Two-sided bounds for a Dirac particle in the Hulthén potential

In the continuum in two dimensions (ħ = c = 1, unit mass), the radial Dirac equations are G′ + κG/r = (1 + E − V)F and F′ − κF/r = (1 − E + V)G, with V = −0.015/(e^(0.05r) − 1). The less singular solution is taken at r = 0. Bound the lowest level above −1 for κ = −1/2, κ = −3/2 and κ = 1/2. Errors are relative to the binding energy 1 − E.

Bounds are rounded outwards (lower ones down, upper ones up). Errors come from the printed numbers.

Eliminating F shows that Q = ∫[(G′ + κG/r)²/(1 + E − V) + (1 − E + V)G²] dr vanishes on an eigenfunction. Its denominator is positive for E > −1, as V ≤ 0. Completing the square with any guess y(r) for −F/G gives Q ≥ ∫(1 + y²)(L − E)G² dr, where L = V + (1 − y² + y′ − 2κy/r)/(1 + y²). So E ≥ inf L. Since Q falls as E rises, any G with Q < 0 at a trial energy under 1 puts a level below it (Talman's minimax). Averages are taken in G². From a simple start, and with coefficients from convex optimization, each step adds the term that does best and can be rounded and proved in interval arithmetic, with near ties going to the shorter formula. A few of the others, picked by rank, are compared with it, using unrounded and uncertified optima. The tables give L at a few radii, the lower bound's error, and the time to round and prove it. Errors are measured from the middle of a validated node count's interval.

Take κ = −1/2. As V ≥ −0.3/r, E ≥ √(1 − (0.3/0.5)²) ≥ 0.8000 (3.8%).
1. With y = 1/3, L = V + (8/9 + 1/(3r))/(10/9) ≥ 0.8, tightest at r = ∞.
2. Adding 1/(5 + r) removes 87% of the error. That gain would be 99% as large with e^(−0.2r) and 18% with r/√(0.04 + r²). With y = 0.3273 + 0.034/(5 + r), y′ + y/r = 0.3273/r + 0.17/(r(5 + r)²) and L ≥ 0.80648, tightest at r ≈ 0.58 and ∞.
3. Adding r e^(−0.2r) removes 96% of the error. That gain would be 95% as large with r/(25 + r²) and 35% with r/(1 + r²). With y = 0.3264 + 0.03467/(5 + r) + 0.0013r e^(−0.2r), y′ + y/r = 0.3264/r + 0.17335/(r(5 + r)²) + 0.00026(10 − r)e^(−0.2r) and L ≥ 0.807366, tightest at r ≈ 0.094 and 1.4.
4. Adding r/√(4 + r²) removes 47% of the error. That gain would be 94% as large with r/(4 + r²) and 12% with r/(0.5 + r). With y = 0.3275 + 0.02917/(5 + r) + 0.0017r e^(−0.2r) − 0.001074r/√(4 + r²), y′ + y/r = 0.3275/r + 0.14585/(r(5 + r)²) + 0.00034(10 − r)e^(−0.2r) − 0.001074(8 + r²)/(4 + r²)^(3/2) and L ≥ 0.807385, tightest at r ≈ 0.87 and 2.5.
A node count gives 0.80740626 < E < 0.80740627.
step | L(0.09) | L(0.47) | L(1.2) | L(2.6) | L(5) | error | time
1 | 0.8075 | 0.8075 | 0.8074 | 0.8073 | 0.8072 | 3.8% | 20 ms
2 | 0.81078 | 0.80653 | 0.80689 | 0.80806 | 0.80934 | 0.48% | 0.1 s
3 | 0.807370 | 0.807375 | 0.807368 | 0.807422 | 0.807881 | 0.021% | 0.2 s
4 | 0.807471 | 0.807401 | 0.807389 | 0.807386 | 0.807636 | 0.011% | 0.3 s
G = √r e^(−0.69r) has ⟨V⟩ ≈ −0.406591 and ⟨0.69²/(1.8158 − V)⟩ ≈ 0.222318, whose sum is below −0.1842, so E ≤ 0.8158 (4.4%). G = r^0.4 e^(−0.6r) has ⟨V⟩ ≈ −0.4425937212 and ⟨(0.1/r + 0.6)²/(1.807407 − V)⟩ ≈ 0.2499999201, whose sum is below −0.192593, so E ≤ 0.807407 (0.00038%). The Schrödinger equation gives about 0.8274, rest mass included, which these bounds exclude even without the node count.

Take κ = −3/2. As V ≥ −0.3/r, E ≥ √(1 − (0.3/1.5)²) ≥ 0.9797 (52%).
1. With y = 0.102, L = V + (0.989596 + 0.306/r)/1.010404 ≥ 0.9794, tightest at r = ∞.
2. Adding r/(50 + r) removes 98% of the error. That gain would be 99% as large with e^(−0.02r). With y = 0.1026 − 0.021r/(50 + r), y′ + 3y/r = 0.3078/r − 0.021(200 + 3r)/(50 + r)² and L ≥ 0.98651, tightest at r ≈ 7.0.
3. Adding e^(−0.05r) removes 99.7% of the error. That gain would be 98% as large with r e^(−0.02r). With y = 0.1108 − 0.03261r/(50 + r) − 0.0097626e^(−0.05r), y′ + 3y/r = 0.3324/r − 0.03261(200 + 3r)/(50 + r)² + 0.00048813(r − 60)e^(−0.05r)/r and L ≥ 0.98667858, tightest at r ≈ 5.1 and 15.
A node count gives 0.986679086 < E < 0.986679087.
step | L(2) | L(5.1) | L(9.2) | L(15) | L(30) | error | time
1 | 0.9882 | 0.9871 | 0.9866 | 0.9862 | 0.9852 | 55% | 20 ms
2 | 0.98760 | 0.98657 | 0.98655 | 0.98676 | 0.98713 | 1.3% | 0.1 s
3 | 0.98668453 | 0.98667859 | 0.98667885 | 0.98667859 | 0.98668568 | 0.0038% | 0.2 s
G = r^(3/2) e^(−0.2r) has ⟨V⟩ ≈ −0.033120216 and ⟨0.2²/(1.9866873 − V)⟩ ≈ 0.019807457, whose sum is below −0.0133127, so E ≤ 0.9866873 (0.062%). G = r^1.46 e^(−0.196r) has ⟨V⟩ ≈ −0.0333941377 and ⟨(0.04/r + 0.196)²/(1.9866798 − V)⟩ ≈ 0.0200738985, whose sum is below −0.0133202, so E ≤ 0.9866798 (0.0054%).

Take κ = 1/2.
1. With y = 0.098 − 0.9/(0.5 + r), y′ − y/r = −0.098/r + 1.8(1 + 4r)/(r(1 + 2r)²) and L ≥ 0.9808, tightest at r ≈ 3.7 and ∞.
2. Adding 1/(10 + r) removes 80% of the error. That gain would be 99.6% as large with r/(20 + r). With y = 0.089 − 1.08/(0.5 + r) + 0.502/(10 + r), y′ − y/r = −0.089/r + 2.16(1 + 4r)/(r(1 + 2r)²) − 1.004(5 + r)/(r(10 + r)²) and L ≥ 0.98396, tightest at r ≈ 1.5 and 8.1.
3. Adding e^(−0.5r) removes 53% of the error. That gain would be 93% as large with r/(1 + r²). With y = 0.088 − 1.22/(0.5 + r) + 0.773/(10 + r) + 0.076e^(−0.5r), y′ − y/r = −0.088/r + 2.44(1 + 4r)/(r(1 + 2r)²) − 1.546(5 + r)/(r(10 + r)²) − 0.038(2 + r)e^(−0.5r)/r and L ≥ 0.98438, tightest at r ≈ 4.7 and 12.
A node count gives 0.984752 < E < 0.984753.
step | L(1) | L(4.3) | L(8.1) | L(14) | L(20) | error | time
1 | 1.0253 | 0.9810 | 0.9829 | 0.9843 | 0.9849 | 26% | 90 ms
2 | 0.98742 | 0.98451 | 0.98396 | 0.98443 | 0.98502 | 5.2% | 0.2 s
3 | 0.98469 | 0.98440 | 0.98445 | 0.98444 | 0.98473 | 2.4% | 0.3 s
G = r^(3/2) e^(−0.22r) has ⟨V⟩ ≈ −0.0370646 and ⟨(2/r − 0.22)²/(1.98527 − V)⟩ ≈ 0.0223245, whose sum is below −0.01473, so E ≤ 0.98527 (3.4%). G = r^1.21 e^(−0.186r) has ⟨V⟩ ≈ −0.0391862 and ⟨(1.71/r − 0.186)²/(1.9849 − V)⟩ ≈ 0.0240844, whose sum is below −0.0151, so E ≤ 0.9849 (0.97%).

Without the node counts, the best bounds above put E(−3/2) − E(−1/2) between 0.179271 and 0.179295, and E(1/2) − E(−3/2) between −0.00230 and −0.00177, which fixes the sign of this spin–orbit splitting.